Closing an energy window from both sides: 4 electrons in 5 orbitals of Al₃⁻ as a flat ring with equal angles and spacing 3.55 Å

Al₃⁻, as a flat ring with equal angles and spacing 3.55 Å. It lies in the xz plane. We keep 4 electrons in 5 atom-centred combinations of RHF/def2-SVP orbitals, and freeze the other 36. They are 1 = s(Al3), 2 = py(Al1), 3 = py(Al2), 4 = py(Al3), 5 = p(Al3).

H = Σ h_pq E_pq + ½ Σ (pq|rs)(E_pq E_rs − δ_qr E_ps), where E_pq = a_p†a_q + b_p†b_q, and a and b annihilate up and down electrons. Our bounds are for this finite model, defined by these rounded integrals, with h_pq = h_qp, (pq|rs) = (qp|rs) = (rs|pq) and all others zero. All energies are in millihartree.
h11 = −909, h22 = −411, h33 = −412, h44 = −684, h55 = −694, h23 = −28, h24 = −14, h34 = −14
(11|11) = 342, (11|22) = 131, (11|33) = 131, (11|44) = 298, (11|55) = 312, (22|22) = 298, (22|33) = 139, (22|44) = 139, (22|55) = 138, (33|33) = 298, (33|44) = 139, (33|55) = 138, (44|44) = 298, (44|55) = 273, (55|55) = 319
(12|12) = 1, (13|13) = 1, (14|14) = 61, (15|15) = 68, (23|23) = 2, (24|24) = 2, (25|25) = 1, (34|34) = 2, (35|35) = 1, (45|45) = 17
(11|23) = 2, (11|24) = −7, (11|34) = −7, (22|15) = 12, (22|23) = −4, (22|24) = −4, (22|34) = 3, (33|15) = −12, (33|23) = −4, (33|24) = 3, (33|34) = −4, (44|23) = 3, (44|24) = −4, (44|34) = −4, (55|23) = 1, (55|24) = −4, (55|34) = −4
(12|14) = −3, (12|45) = 1, (13|14) = −3, (13|45) = −1, (14|25) = 1, (14|35) = −1, (15|24) = 1, (15|34) = −1, (23|24) = 1, (23|34) = 1, (24|34) = 1

We want a narrow window on the energy E of the lowest singlet. Is the lower bound or the trial state more at fault? The variational 2-RDM (two-electron reduced density matrix) lower bound, or bootstrap, is a semidefinite program. Its unknowns are the one- and two-body moments (expectation values), and it minimizes ⟨H⟩ under conditions that the true state meets. The moments that it finds, the minimizer, need not be those of any state. They can be taken real, and averaged over spin rotations and the changes of orbitals' signs that leave H unchanged. We start with the sum rules ⟨N⟩ = 4, ⟨E_pq N⟩ = 4⟨E_pq⟩ and ⟨S²⟩ = 0, and with ⟨O†O⟩ ≥ 0 for every O that removes two electrons (the P condition), adds two (Q) or moves one (G). At each step we try further conditions, going on to larger ones, up to a limit, if none gains much. We shortlist them by their results, and from that list keep the cheapest that gains at least two thirds as much as the best. We then try some larger trial states, and take the smallest that would gain more than that condition did. As if full CI were out of reach, we allow at most 42 coefficients.

For orbital 1, say, α1 = a1†a1, β1 = b1†b1, α1′ = 1 − α1, n1 = E11, m1 = 2 − n1, q1 = n1 − 1, S1 is its spin, and z1, s1 and d1 project on zero, single and double occupation. A configuration lists the number of electrons in each orbital. The upper bound comes from a cheap configuration-interaction (CI) trial state, here CI with a fixed number of electrons in each group of orbitals (2 in {1,5}, 1 in {2,3}, 1 in {4}), at −1666.068. Its main configurations, with their weights rounded down, are 20110 49.8%, 21010 47.4%, 00112 1.2%, 01012 1.1%, 10111 0.11%, 11011 0.10%. We pair the orbitals whose charges are most anticorrelated in the minimizer, and later add configurations in order of their gains in perturbation theory. Numbers are computed in floating point unless they are called proved. Proved bounds are rounded outwards. Unproved energies and gains can be off by 1 in their last digit, as we round them so that they add up. Working uses the printed numbers, an expectation value given without working uses the unrounded moments, and a 0 may be a small number rounded.

Step 1. P, Q and G give −1722.434, which leaves a gap of 56.366. We show a few of the moments, rounded, in units of 10⁻⁴. We mostly pick ones that differ a lot from the trial state's, or that a test below depends on.
moment | meaning | trial state | minimizer
q4 | excess electrons in py(Al3) | 0 | −3965
s4 | py(Al3) singly occupied | 10000 | 5275
z1 | s(Al3) empty | 244 | 395
S1·S3 | spin correlation of s(Al3) and py(Al2) | −2 | −46
S2·S3 | spin correlation of py(Al1) and py(Al2) | 0 | −2466
E42 | an electron from py(Al1) to py(Al3) | 0 | 5445
E43 | an electron from py(Al2) to py(Al3) | 0 | 5468
Against the trial state, the minimizer changes the terms of H that move no electrons by +17.88. Among the others, it saves most on moving an electron from py(Al2) to py(Al3) (−27.31), then an electron from py(Al1) to py(Al3) (−27.12), then a pair from s(Al3) to py(Al3) (−10.38).

Erdahl's T1 condition is ⟨O†O + OO†⟩ ≥ 0 for any sum O of products of three annihilators. The three-body terms cancel. T2 is like T1, but for products of a creator followed by two annihilators. The negative eigenvalues of the whole T1 matrix, over spin orbitals, add up to −1968 in those units, with most weight on products of the orbitals 145 (27%), 233 (10%), 223 (10%) and 144 (7%). Those of T2 add up to −11278, led by 2†15 (5%), 3†15 (5%), 3†14 (5%) and 2†14 (5%).

To find the numbered tests, we scan thousands of simple inequalities at the minimizer, and pick a few that it breaks, favouring short ones with a large estimated gain.

(1) An odd number of electrons in py(Al1) and py(Al2) leaves a net spin. With Y = q2 + q3 + 1 and T = S2 + S3 + 2 S4, Y + 2Tz is odd, so its square is at least 1, and averaging over rotations gives 3Y² + 4T² ≥ 3.
⟨Y²⟩ = ⟨3 + 2 q2 + 2 q3 − s2 − s3 + 2 q2q3⟩ = 30000 + 2(−3034) + 2(−2938) − 6232 − 6302 + 2(−674) = 4174
⟨T²⟩ = ⟨¾ s2 + ¾ s3 + 3 s4 + 2 S2·S3 + 4 S2·S4 + 4 S3·S4⟩ = ¾(6232) + ¾(6302) + 3(5275) + 2(−2466) + 4(−2035) + 4(−2087) = 3805.5
⟨3Y² + 4T² − 3⟩ = 3(4174) + 4(3805.5) − 30000 = −2256, which is impossible. The trial state gives 7.9.

(2) W = 2 S1·S3 + S1·S2 vanishes unless s(Al3) has an unpaired electron. If only orbital 3 has one too, W ≥ −3/2, and if only 2 has, W ≥ −¾. If both have, W is ¾ in the quartet and −¾ ± ½√3 in the doublets. So, rounding down, W ≥ −(13/8) s1.
⟨(13/8) s1 + 2 S1·S3 + S1·S2⟩ = (13/8)(22) + 2(−46) + (−45) ≈ −101, which is impossible. The trial state gives 31. Mixing in 101/132 ≈ 77% of the trial state would repair it, so alone it can close at most that much of the gap.

Braces limit O to some orbitals. Doublet or quartet limits O to that spin. We can ask that a few orbitals have a positive reduced density matrix, with only the electron numbers and spins that the other orbitals can complete. Its higher moments are new unknowns, shared with any other condition on those orbitals.
A condition's cost is its number of Lagrange multipliers: one for an equation or inequality, and r(r + 1)/2 for each spin block with r rows, which makes 1000 for P, Q and G. Its least eigenvalue is that of its matrix at the current minimizer, in the moments' units, with a row for each distinct product of operators. Its gain is the rise in the bound when we add it and solve again. A density matrix has a row for each allowed state. Higher moments are chosen to make the least eigenvalue as large as possible, even where kept conditions share them.
To search for good orbitals for a type of condition, we estimate the gains of many choices, solve with up to three of the most promising, and list the best. Other candidates may just take the orbitals of a numbered test. In all we solve with 10 conditions, and list 6.
condition | cost | least eigenvalue | gain
(2) alone | 1 | – | 0.152
(1) alone | 1 | – | 0.443
T1 on {1,2} | 3 | 538 | 0.000
density matrix of {1,4} | 15 | −23 | 0.245
(1) for every choice of orbitals | 30 | – | 0.798
quartet T1 | 55 | 0 | 0.000
We keep (1) for every choice of orbitals, and the gap falls to 55.568.

We can also lower the upper bound. The trial state has 8 coefficients, one for each spin-adapted configuration, and we try some with more.
trial state | coefficients | fall in energy
CI with no singly occupied orbital (DOCI) | 10 | −167.043
the same CI with 21100, 20020, 20200, 22000, 00022, 01120, 01102 and 00202 added | 16 | 50.739
CISD (up to two electrons moved from 20110) | 37 | 44.599
CI with at most two singly occupied orbitals | 40 | 51.888
We move to the same CI with 21100, 20020, 20200, 22000, 00022, 01120, 01102 and 00202 added, at −1716.807, and the gap falls to 4.829.

Step 2.
moment | meaning | trial state | minimizer
z1 | s(Al3) empty | 261 | 383
m1n5 | holes in s(Al3) times electrons in p(Al3) | 852 | 1278
S2·S5 | spin correlation of py(Al1) and p(Al3) | 0 | −97
S3·S5 | spin correlation of py(Al2) and p(Al3) | 0 | −98
E41² | a pair from s(Al3) to py(Al3) | −803 | −1591

The negative eigenvalues of T1 add up to −1751, led by 145 (12%), 144 (10%), 155 (10%) and 115 (7%). Those of T2 add up to −12046, led by 3†14 (4%), 2†14 (4%), 3†15 (4%) and 2†15 (4%).

(3) This tests the amplitude for moving an electron from py(Al1) to py(Al3) with the T1 operators u = a1a4b4, v = a1a5b5 and w = a1b2a4, writing (u,v) for ⟨u†v + vu†⟩.
(u,u) = ⟨α1α4β4 + α1′α4′β4′⟩ = ⟨½ + ½ q4 − ½ s4 − ½ m1q4⟩ = 5000 + ½(−3835) − ½(5436) − ½(247) = 241
(v,v) = ⟨α1α5β5 + α1′α5′β5′⟩ = ⟨½ m1 + d5 − ½ m1n5⟩ = ½(778) + 236 − ½(1278) = −14, which is already impossible
(w,w) = ⟨α1β2α4 + α1′β2′α4′⟩ = ⟨¼ + ¼ q2 + ¼ q4 − ¼ m1q2 − ¼ m1q4 + ¼ q2q4 − ⅓ S1·S2 + ⅓ S1·S4 − ⅓ S2·S4⟩ = 2500 + ¼(−3089) + ¼(−3835) − ¼(−384) − ¼(247) + ¼(−269) − ⅓(−19) + ⅓(16) − ⅓(−2028) ≈ 1424
(u,v) = ⟨a5†b5†b4a4⟩ = ⟨½ E54²⟩ = ½(238) = 119
(u,w) = ⟨b4†b2α1′ − b4†b2α4⟩ = ⟨−½ E42n4 + ⅓ E42m1 − ⅙ E41E12⟩ = −½(1186) + ⅓(−135) − ⅙(−56) ≈ −629
(v,w) = ⟨−a5†b5†b2a4⟩ = ⟨−½ E52E54⟩ = −½(−151) = 75.5
For O = 2u − 2v + w, (O,O) = 4(241) + 4(−14) + 1424 − 8(119) + 4(−629) − 4(75.5) = −1438, which is impossible. The trial state gives 162.

(4) The spin of py(Al3) can couple to s(Al3) only while that holds one electron, and S1·S4 is −¾ in a singlet and ¼ in a triplet. So S1·S4 ≤ ¼ s1.
⟨¼ s1 − S1·S4⟩ = ¼(12) − 16 = −13, which is impossible. The trial state gives 2.1.

T2′ extends T2 by letting each of its two squares add its own single annihilators, on any of the same orbitals, to O. Three sets in braces give the orbitals for each of O's three factors.
We solve with 12 conditions, and list 7.
condition | cost | least eigenvalue | gain
(1) alone | 1 | – | 0.000
(3) with any coefficients | 6 | −161 | 1.068
quartet T1 on {1,2,3,4} | 10 | 18 | 0.000
density matrix of {1,4} | 15 | −6.3 | 0.067
T1 on {1,4,5} | 37 | −61 | 0.480
T1 on {1}{4,5}{2,4,5} | 42 | −173 | 1.465
T2′ on {2,3}†{5}{1,5} | 108 | −87 | 0.512
We keep (3) with any coefficients, and the gap falls to 3.761.

trial state | coefficients | fall in energy
the same CI with 02002, 00220 and 02020 added | 19 | 1.283
the same CI with 02002, 00220, 02020, 12001, 10201, 20002, 11101 and 02200 added | 25 | 1.504
CISD (up to two electrons moved from 21100) | 37 | −6.210
CI with at most two singly occupied orbitals | 40 | 1.149
We move to the same CI with 02002, 00220 and 02020 added, at −1718.090, and the gap falls to 2.478.

Step 3.
moment | meaning | trial state | minimizer
m1 | holes in s(Al3) | 586 | 763
m1n5 | holes in s(Al3) times electrons in p(Al3) | 897 | 1119
S1·S3 | spin correlation of s(Al3) and py(Al2) | 0 | −49
E41² | a pair from s(Al3) to py(Al3) | −1031 | −1451
E32m1 | an electron from py(Al1) to py(Al2), times holes in s(Al3) | 359 | 10
Against the trial state, the minimizer changes the terms of H that move no electrons by +1.05. Among the others, it saves most on moving a pair from s(Al3) to py(Al3) (−2.56), then an electron from s(Al3) to p(Al3) (−1.50).

The negative eigenvalues of T1 add up to −1395, led by 145 (10%), 115 (10%), 233 (10%) and 234 (9%). Those of T2 add up to −9364, led by 3†15 (4%), 2†15 (4%), 5†34 (3%) and 3†13 (3%).

(5) This tests the amplitude for moving a pair from s(Al3) to py(Al3) with the T1 operators u = a1b1a5 and v = a4b4a5.
(u,u) = ⟨α1β1α5 + α1′β1′α5′⟩ = ⟨½ n5 + z1 − ½ m1n5⟩ = ½(574) + 337 − ½(1119) = 64.5
(v,v) = ⟨α4β4α5 + α4′β4′α5′⟩ = ⟨½ − ½ q4 − ½ s4 + ½ q4n5⟩ = 5000 − ½(−3748) − ½(5488) + ½(−267) = 3996.5
(u,v) = ⟨a4†b4†b1a1⟩ = ⟨½ E41²⟩ = ½(−1451) = −725.5
For O = 6u + v, (O,O) = 36(64.5) + 3996.5 + 12(−725.5) = −2387.5, which is impossible. The trial state gives 211.

(6) This tests the amplitude for moving an electron from py(Al1) to py(Al2) with the T2 operators u = b2†a1a5, v = b3†a1a5 and w = b1†a4a5.
(u,u) = ⟨α1β2′α5 + α1′β2α5′⟩ = ⟨¼ m1 + ¼ n5 + ¼ m1q2 − ¼ m1n5 − ¼ q2n5 + ⅓ S1·S2 + ⅓ S1·S5 + ⅓ S2·S5⟩ = 9
(v,v) = ⟨α1β3′α5 + α1′β3α5′⟩ = ⟨¼ m1 + ¼ n5 + ¼ m1q3 − ¼ m1n5 − ¼ q3n5 + ⅓ S1·S3 + ⅓ S1·S5 + ⅓ S3·S5⟩ = 15
(w,w) = ⟨β1′α4α5 + β1α4′α5′⟩ = ⟨½ − ¼ m1 − ½ q4 − ¼ n5 + ¼ m1q4 + ¼ m1n5 + ¼ q4n5 + ⅓ S1·S4 + ⅓ S1·S5 + ⅓ S4·S5⟩ = 6745
(u,v) = ⟨b3†b2α1′ − b3†b2α5⟩ = ⟨⅓ E32m1 − ⅓ E32n5 − ⅙ E31E12 − ⅙ E52E35⟩ = −72
(u,w) = ⟨−a4†b2†b1a1⟩ = ⟨−½ E21E41⟩ = −358
(v,w) = ⟨−a4†b3†b1a1⟩ = ⟨−½ E31E41⟩ = −425
For O = 10u + 10v + w, (O,O) = 100(9) + 100(15) + 6745 + 200(−72) + 20(−358) + 20(−425) = −20915, which is impossible. The trial state gives 7244. So alone it can close at most 20915/28159 ≈ 74% of the gap.

We solve with 17 conditions, and list 9.
condition | cost | least eigenvalue | gain
(6) alone | 1 | – | 0.517
T1 on {5}{1,4}{1,4} | 11 | −65 | 0.399
T1 on {1}{4,5}{2,4,5} | 42 | −32 | 0.397
quartet T2 on {2,3,4} | 45 | −46 | 0.521
(5) for every choice of orbitals | 60 | – | 0.269
density matrix of {1,4,5} | 91 | −7.6 | 1.306
T2 on {1,2,3}†{5}{1,4} | 99 | −105 | 0.522
T1 on {1,2,4,5} | 220 | −68 | 0.964
T2′ on {2,3}†{2,4}{3,4} | 231 | −37 | 0.604
We keep the density matrix of {1,4,5}, and the gap falls to 1.172.

trial state | coefficients | fall in energy
the same CI with 10201, 12001 and 20002 added | 22 | 0.209
the same CI with 10201, 12001, 20002 and 11101 added | 24 | 0.221
The condition gained more, so the trial state stays.

Step 4.
moment | meaning | trial state | minimizer
q2n5 | excess electrons in py(Al1) times electrons in p(Al3) | −152 | −314
q2q4 | excess electrons in py(Al1) times excess electrons in py(Al3) | −311 | −256
q3n5 | excess electrons in py(Al2) times electrons in p(Al3) | −148 | −29
E41² | a pair from s(Al3) to py(Al3) | −1031 | −1166
E43q2 | an electron from py(Al2) to py(Al3), times excess electrons in py(Al1) | −2807 | −2853

The negative eigenvalues of T1 add up to −1162, led by 144 (8%), 134 (7%), 233 (7%) and 234 (6%). Those of T2 add up to −9003, led by 3†14 (4%), 2†13 (3%), 2†14 (3%) and 3†13 (3%).

(7) This tests the amplitude for moving an electron from py(Al2) to py(Al3) with the T2 operators u = b4†a2a3 and v = b3†a2a3.
(u,u) = ⟨α2α3β4′ + α2′α3′β4⟩ = ⟨¼ + ¼ q2q3 − ¼ q2q4 − ¼ q3q4 + ⅓ S2·S3 + ⅓ S2·S4 + ⅓ S3·S4⟩ = 2500 + ¼(−489) − ¼(−256) − ¼(−300) + ⅓(−2556) + ⅓(−2034) + ⅓(−2107) ≈ 284
(v,v) = ⟨α2α3β3′ + α2′α3′β3⟩ = ⟨½ s3 + ⅔ S2·S3⟩ = ½(6237) + ⅔(−2556) = 1414.5
(u,v) = ⟨b4†b3 − b4†b3α2 − b4†b3α3⟩ = ⟨−⅓ E43 + ½ E43m3 − ⅓ E43q2 − ⅙ E23E42⟩ = −⅓(5818) + ½(4349) − ⅓(−2853) − ⅙(3017) ≈ 683
For O = 2u − v, (O,O) = 4(284) + 1414.5 − 4(683) = −181.5, which is impossible. The trial state gives 4.2.

We solve with 11 conditions, and list 6.
condition | cost | least eigenvalue | gain
T2 on {3,4}†{2}{3} | 13 | −37 | 0.355
density matrix of {2,3,4} | 91 | −5.9 | 0.482
T1 on {1,2,3,4} | 220 | −84 | 0.272
T1 on {1,2,4,5} | 220 | −15 | 0.144
quartet T2 on {2,3,4,5} | 300 | −109 | 0.618
T2 on {2,3,4} | 423 | −44 | 0.449
We keep the density matrix of {2,3,4}, and the gap falls to 0.690.

trial state | coefficients | fall in energy
the same CI with 10201, 12001 and 20002 added | 22 | 0.209
the same CI with 10201, 12001, 20002 and 11101 added | 24 | 0.221
The condition gained more, so the trial state stays.

Step 5.
moment | meaning | trial state | minimizer
m1q2 | holes in s(Al3) times excess electrons in py(Al1) | −153 | −318
q2n5 | excess electrons in py(Al1) times electrons in p(Al3) | −152 | −318
E51 | an electron from s(Al3) to p(Al3) | 4 | −10
E43m1 | an electron from py(Al2) to py(Al3), times holes in s(Al3) | 261 | −254
E53E54 | electrons from py(Al2) to p(Al3) and from py(Al3) to p(Al3) | −87 | −175
Against the trial state, the minimizer changes the terms of H that move no electrons by +0.74. Among the others, it saves most on moving an electron from s(Al3) to p(Al3) (−0.59), then a pair from s(Al3) to p(Al3) (−0.25).

The negative eigenvalues of T1 add up to −784, led by 134 (11%), 114 (8%), 133 (8%) and 155 (7%). Those of T2 add up to −7059, led by 3†45 (4%), 4†13 (4%), 5†15 (4%) and 5†34 (4%).

(8) This tests the amplitude for moving an electron from py(Al2) to py(Al3) with the T1 operators u = a1a4b4, v = a1a5b5 and w = a1a3b4.
(u,u) = ⟨α1α4β4 + α1′α4′β4′⟩ = ⟨½ + ½ q4 − ½ s4 − ½ m1q4⟩ = 388
(v,v) = ⟨α1α5β5 + α1′α5′β5′⟩ = ⟨½ m1 + d5 − ½ m1n5⟩ = 71
(w,w) = ⟨α1α3β4 + α1′α3′β4′⟩ = ⟨¼ + ¼ q3 + ¼ q4 − ¼ m1q3 − ¼ m1q4 + ¼ q3q4 + ⅓ S1·S3 − ⅓ S1·S4 − ⅓ S3·S4⟩ = 1444
(u,v) = ⟨a5†b5†b4a4⟩ = ⟨½ E54²⟩ = 52
(u,w) = ⟨−a4†a3α1′ + a4†a3β4⟩ = ⟨½ E43n4 − ⅙ E43m1 − ⅙ E41E13⟩ = 732
(v,w) = ⟨a5†b5†b4a3⟩ = ⟨½ E53E54⟩ = −87
For O = 2u − 2v − w, (O,O) = 4(388) + 4(71) + 1444 − 8(52) − 4(732) + 4(−87) = −412, which is impossible. The trial state gives 139.

We solve with 8 conditions, and list 4.
condition | cost | least eigenvalue | gain
quartet T1 | 55 | 0 | 0.000
density matrix of {1,3,4} | 91 | −18 | 0.138
T1 on {1,3,4,5} | 220 | −104 | 0.163
quartet T2 on {2,3,4,5} | 300 | −140 | 0.147
We keep the density matrix of {1,3,4}, and the gap falls to 0.552.

trial state | coefficients | fall in energy
the same CI with 10201, 12001 and 20002 added | 22 | 0.209
the same CI with 10201, 12001, 20002 and 11101 added | 24 | 0.221
We move to the same CI with 10201, 12001 and 20002 added, at −1718.299, and the gap falls to 0.343.

We stop here, as the conditions' gains have become small next to their total so far.

These five additions cost 309. Leaving out each addition in turn would lose 0.000, 0.038, 0.647, 0.215 and 0.138. So (1) for every choice of orbitals could now be dropped. For comparison, with the last trial state, P, Q and G would leave 0.609 with all of T1 at a cost of 875, or 0.093 with all of T2′ at a cost of 10455.

For the conditions that we kept, the Lagrange multipliers write H as a constant plus terms with nonnegative expectation values (a sum-of-squares certificate, too long to print). Rounding them and the trial state, checking in exact arithmetic and rounding the result outwards proves −1718.643 ≤ E ≤ −1718.298.
Evaluating the certificate in the trial state shows where the remaining gap is, rounded so as to add up: 0.072 in P, 0.018 in Q, 0.166 in G, 0.020 in (3) with any coefficients, 0.027 in the density matrix of {1,4,5}, 0.011 in the density matrix of {2,3,4} and 0.029 in the density matrix of {1,3,4}. The other condition has under 0.001. Full CI, which is affordable here, gives −1718.311, so 0.012 of the gap is the trial state's own error.